Saturation field of competing exchange on the ruby lattice, J = (1, −3)

Spins 1/2 sit on the infinite ruby lattice (3.4.6.4). Its 2D cell has six sites (A1 to A6), and A4(0,1) is A4 shifted by (0,1) cells. Each cell's twelve bonds form two symmetry classes:
class 1, J₁ = 1: A1–A3, A1–A6, A2–A4, A2–A5, A3–A6, A4–A5 (making triangles)
class 2, J₂ = −3: A1–A2, A1–A4(0,1), A2–A3(−1,0), A3–A5(0,1), A4–A6(−1,0), A5–A6 (making hexagons)
H = Σ J Sᵢ·Sⱼ − h Σ Sᶻᵢ counts each bond once, with ħ = 1. Bound h*, the least h at which the fully polarized state is a ground state.

Bounds are rounded outwards (lower ones down, upper ones up), and a tiny safety margin can shift even round values. Gaps come from the printed bounds.

Let p₁, p₂ average the singlet projector Π = 1/4 − S·S by class, and n average ν = 1/2 − Sᶻ. A cell's energy exceeds the polarized state's by −6p₁ + 18p₂ + 6hn. Since 0 ≤ Πᵢⱼ ≤ νᵢ + νⱼ, and the antiferromagnetic couplings sum to 2 at A1, h* ≤ 2.

Give a magnon, or one flipped spin, the amplitudes u = 5, 6, 5, −5, −5, −6 on A1, A2, A3, A4, A5, A6, changing sign with each step along the second axis. A bond's Π is then (Δu)²/2, and by class Σ(Δu)² is 4 × 11² = 484 and 4 × 1² = 4. So h* ≥ (484 − 3 × 4)/(2 × 172) = 59/43 > 1.372.

This optimized state lies below the polarized one for h under its entry, by interval arithmetic.
state | h* ≥
one magnon, with Bloch phases (120°, −120°) per cell | 1.499
A search for compact bound states of two, three or four magnons found none that beats one magnon.

Spread the coefficients of −6p₁ + 18p₂ + 6hn over a cluster to make an operator W, perhaps with added terms whose weights cancel over equivalent places. If W ≥ 0, then summing its symmetry copies shows that no state lies below the polarized one, so h* ≤ h. Here is one of 12 clusters tried with tuned weights, the best trade-off of bound and simplicity in its size range:
I, A1 with its four neighbours: A1, A3, A6, A2, A4(0,1)
The table has the best h at which a search by Newton's method certified each, to 0.001, with the number of free weights in brackets.
cluster | sites | equal weights | tuned weights | added pair terms | added three-site terms | gap relative to 1.499 | seconds
I | 5 | 2.501 | 1.501 (3) | 1.501 (5) | 1.501 (6) | 0.13% | 0.2

At h = 1.51, number the sites of I from 1 to 5 and share out these weights evenly:
Π, class 1, total −6: −4 over 1–2, 1–3; −2 over 2–3
Π, class 2, total 18: 18 over 1–4, 1–5
ν, total 9.06: 3 over 1; 6.06 over 2, 3; 0 over 4, 5
With 1 to 5 flipped spins, W's lowest levels are 0.0042, 0.25, 0.65, 3.0, 9.1. Interval Cholesky factorization proves W ≥ 0.0042 outside the polarized state, where it vanishes, so h* ≤ 1.51. The table's 1.501 comes from a separate certificate at that h, with the weights tuned to seven decimals.

The best upper bound is the table's entry for I with tuned weights, whose certificate isn't printed. So 1.499 ≤ h* ≤ 1.501. The two sides are only 0.002 apart.